CH₃ torsion in 3,5-difluorotoluene: the A–E splitting

The CH₃ group of 3,5-difluorotoluene (SMILES Cc1cc(F)cc(F)c1) turns about its C–C bond. In cm⁻¹, on 2π-periodic functions,

H = −5.35 d²/dφ² + V, V = 14(1 − cos 6φ)/2.

V was fitted to MP2/def2-TZVP energies along a relaxed scan, and F = 5.35 comes from the reduced moment of inertia; the rounded numbers define H.

H mixes the waves exp(imφ) only within a class of m modulo 6. Let E_A and E_E be the lowest levels for m ≡ 0 and m ≡ 1, and bound δ = E_E − E_A. All claims are about this model, not about experiment.

Bounds, including derived ones and any figure marked "at least", are rounded outwards (lower ones down, upper ones up). Widths and ratios come from the printed numbers.

With c = cos 6φ, V = 7 − 7c ≥ 0. The positive function exp(bc) has local energy Hψ/ψ = V + 192.6(bc − b²(1 − c²)). At b = 0.0362 that is 6.747609 − 0.02788c + 0.2523907c², least at c = 0.055, so by Barta's inequality both levels are at least 6.746.

In plane waves the diagonal is 5.35m² + 7, and m is coupled to m ± 6 by −3.5. For E_E keep the 3 waves m = −5, 1, 7, whose diagonal entries are 140.75, 12.35, 269.15. The lowest eigenvector of this block is about (0.027, 1.000, 0.014), and gives E_E ≤ 12.207026.

Since V ≥ 0 and E_E ≤ 12.3, on the omitted waves H − E_E is at least the diagonal matrix 5.35m² − 12.3, which is 635.05 at m = −11 and 891.85 at m = 13, and larger beyond. Eliminating them (a Schur complement) therefore takes at most Σₘ H_am H_mb/(5.35m² − 12.3) from the block, as a matrix in a and b. The corners lose 3.5²/635.05 = 0.019290 at m = −5 and 3.5²/891.85 = 0.013735 at m = 7. With 12.207008 subtracted from its diagonal, the lowered block has the positive pivots 128.5, 0.04768, 0.0019. So E_E ≥ 12.207008.

Keeping more waves of least |m| in each class gives:

waves | E_A | E_E | δ | width/final δ | time
1 | [6.86, 7.00] | [12.20, 12.36] | [5.20, 5.50] | 0.056 | 2 ms
3 | [6.872866, 6.872878] | [12.207008, 12.207026] | [5.334130, 5.334160] | 5.6×10⁻⁶ | 8 ms
5 | [6.872866, 6.872867] | [12.207008, 12.207009] | [5.334141, 5.334143] | 3.7×10⁻⁷ | 20 ms

Barta's bound misses E_A by 0.13, or 0.024 times δ, and the Schur bound overtakes it with 1 wave. The two levels' brackets separate with 1 wave. For 3,5-difluorotoluene the splitting is 159.91 to 159.92 GHz, 0.997 of the free rotor's value 5.35 cm⁻¹.

Changing one thing at a time:

change | waves | E_A | δ | lower end/5.334141
CD₃ (F = 2.71) | 5 | [6.7494, 6.7495] | [2.678, 2.679] | 0.502
CT₃ (F = 1.83) | 5 | [6.6299, 6.6300] | [1.784, 1.785] | 0.334
coefficient 14 lowered to 12 | 5 | [5.9065, 5.9066] | [5.338, 5.339] | 1.00
coefficient 14 raised to 16 | 5 | [7.8339, 7.8340] | [5.329, 5.330] | 0.999

Second-order perturbation theory in the coupling 3.5 gives 5.35 − (3.5²/5.35)(1/24 + 1/48 − 2/36) = 5.3340992, which is too low by at least 4.1×10⁻⁵.

Gaps and ratios use the printed bounds unless stated. Intermediate decimals and uncertified values are each rounded from full precision. The final splitting is the row with 5 waves.